Zero-point energy of FSBr with the exact kinetic energy

In FSBr, let ρ₁ and ρ₂ be the vectors from the central S to F and Br, in units of 1.622 and 2.189 Å, and θ the angle between them. Put uᵢ = 1/|ρᵢ|, zᵢ = 1 − uᵢ and d = cos θ + 0.205. With the commonest isotopes and the centre of mass removed, in cm⁻¹,

H = −0.3373∇₁² − 0.04458∇₂² − (0.4477∇₁ + 0.3317∇₂)² + V₁ + V₂ + (0.3373u₁² + 0.04458u₂²)(67000d² + 23600d³) + W,
V₁ = 278000z₁² − 313000z₁³ + 8000000z₁⁶,
V₂ = 273000z₂² − 369000z₂³ + 20000000z₂⁶,
W = 60000z₁z₂ − 8800z₁u₁d − 7100z₂u₁d.

The potential was fitted to B3LYP/def2-TZVPP gradients near equilibrium, except for the sixth powers, which were added to keep each Vᵢ above most of its quadratic term. The rounded numbers define H. Bound the lowest of its levels E₀ ≤ E₁ ≤ … with zero angular momentum. All claims are about this model, not about experiment.

Bounds, including any figure marked "at least", are rounded outwards (lower ones down, upper ones up), and the coefficients of inequalities in the safe direction. Gaps and percentages come from the printed bounds.

Three steps lead to a solvable operator below H. The term with the sum of gradients is the central S atom's kinetic energy, which is nonnegative and is dropped. By Sturm's theorem V₁ ≥ 227000z₁² and V₂ ≥ 226000z₂². And completing squares, 60000z₁z₂ ≥ −18100z₁² − 49800z₂², −8800z₁u₁d ≥ −10500z₁² − 5500·0.3373u₁²d² and −7100z₂u₁d ≥ −6800z₂² − 5500·0.3373u₁²d²; the bend on the other bond is lowered by the same 11000d², to match.

At zero angular momentum ψ depends only on the lengths ρᵢ and on c = cos θ, and on ρ₁ρ₂ψ each −∇ᵢ² acts as −∂²/∂ρᵢ² + uᵢ²L², with L² = −∂_c(1 − c²)∂_c. What is left therefore separates, since both bonds see the same angular operator L² + 56000d² + 23600d³. Its lowest levels λ are at least 230.69 and 691.88, as found in Legendre polynomials with the potential among high degrees replaced by its minimum.

Each bond is then a Kratzer problem k(−∂²/∂ρ² + λu²) + Dz², with levels D(1 − g/n²) for g = D/k and n = v + ½ + √(g + λ + ¼), v = 0, 1, …. For S–F, k = 0.3373 and D = 227000 − 18100 − 10500 = 198400, so g ≈ 588200 and the lowest has n − √g ≈ 0.650544 and an energy of at least 336.15. For S–Br, k = 0.04458 and D = 226000 − 49800 − 6800 = 169400, so g ≈ 3799910 and the lowest has n − √g ≈ 0.559235 and an energy of at least 97.15. Adding the two bonds' energies at the same λ, for quanta (v₁, v₂, angular), gives E₀ ≥ 433.3 from (0, 0, 0), E₁ ≥ 606.82 from (0, 1, 0), E₂ ≥ 608.85 from (0, 0, 1) and E₃ ≥ 780.07 from (0, 2, 0) (400 ms).

That bound on E₀ is 274 under the best upper bound below, or 39% of E₀. In the best trial state below (uncertified), the central atom's kinetic energy accounts for 158 of it, the lowered stretching curves for 52 and the cross terms for 46; the other 18 is gained by relaxing the state.

Temple's inequality needs a bound on E₁ above E₀ ≈ 707.6, and 606.82 is below it. Call the separable operator H₀. The levels of H₀ + t(H − H₀) rise with t, so a lower bound at one t holds at all larger t, and for H. If at some t a level's Ritz value is under the known bound on the next, Lehmann's method bounds that level and all lower ones from below. Starting from the separable state (1, 0, 0), with 520 functions (31 s):

t | known | Ritz value of the level beneath, at this t | new bounds
0.18 | E₆ ≥ 948.35 | 938.0 | E₅ ≥ 937.9
0.22 | E₅ ≥ 937.9 | 922.4 | E₄ ≥ 922.3
0.32 | E₄ ≥ 922.3 | 912.2 | E₃ ≥ 912.2
0.54 | E₃ ≥ 912.2 | 904.2 | E₂ ≥ 904.1
0.88 | E₂ ≥ 904.1 | 894.2 | E₁ ≥ 894.1

Now take ρ₁^720.2 exp(−719ρ₁) ρ₂^1330.1 exp(−1329ρ₂) (1 − cos θ)^108(1 + cos θ)^72 times a polynomial in ρ₁, ρ₂ and cos θ. All integrals are rational multiples of its norm (4.5 s). The Ritz energy ε is an upper bound, and with E₁ ≥ 894.1 and the variance σ², Temple's lower bound is ε − σ²/(894.1 − ε), provided that the denominator is positive.

degree | functions | ε | σ² | Temple's bound | gap/E₀
0 | 1 | 728 | 14560 | 639 | 13%
2 | 10 | 710 | 1892 | 698 | 1.7%
4 | 35 | 707.74 | 180.4 | 706.77 | 0.14%
6 | 84 | 707.654 | 12.98 | 707.584 | 0.0099%
8 | 165 | 707.6493 | 0.7888 | 707.6450 | 0.00061%
10 | 286 | 707.64903 | 0.04425 | 707.64878 | 3.5×10⁻⁵%

So 707.64878 ≤ E₀ ≤ 707.64903 for FSBr. The harmonic frequencies of this H are 769.75, 426.26 and 223.77, and half their sum, 709.89, is too high by at least 2.2. The best state has ⟨z₁⟩ = 0.00279, ⟨z₂⟩ = 0.00125 and ⟨d⟩ = −0.00068, uncertified.

Gaps and ratios use the printed bounds unless stated. Intermediate decimals and uncertified values are each rounded from full precision, but the half sum and the gain from relaxing use the printed ones. The final lower bound is the row of degree 10.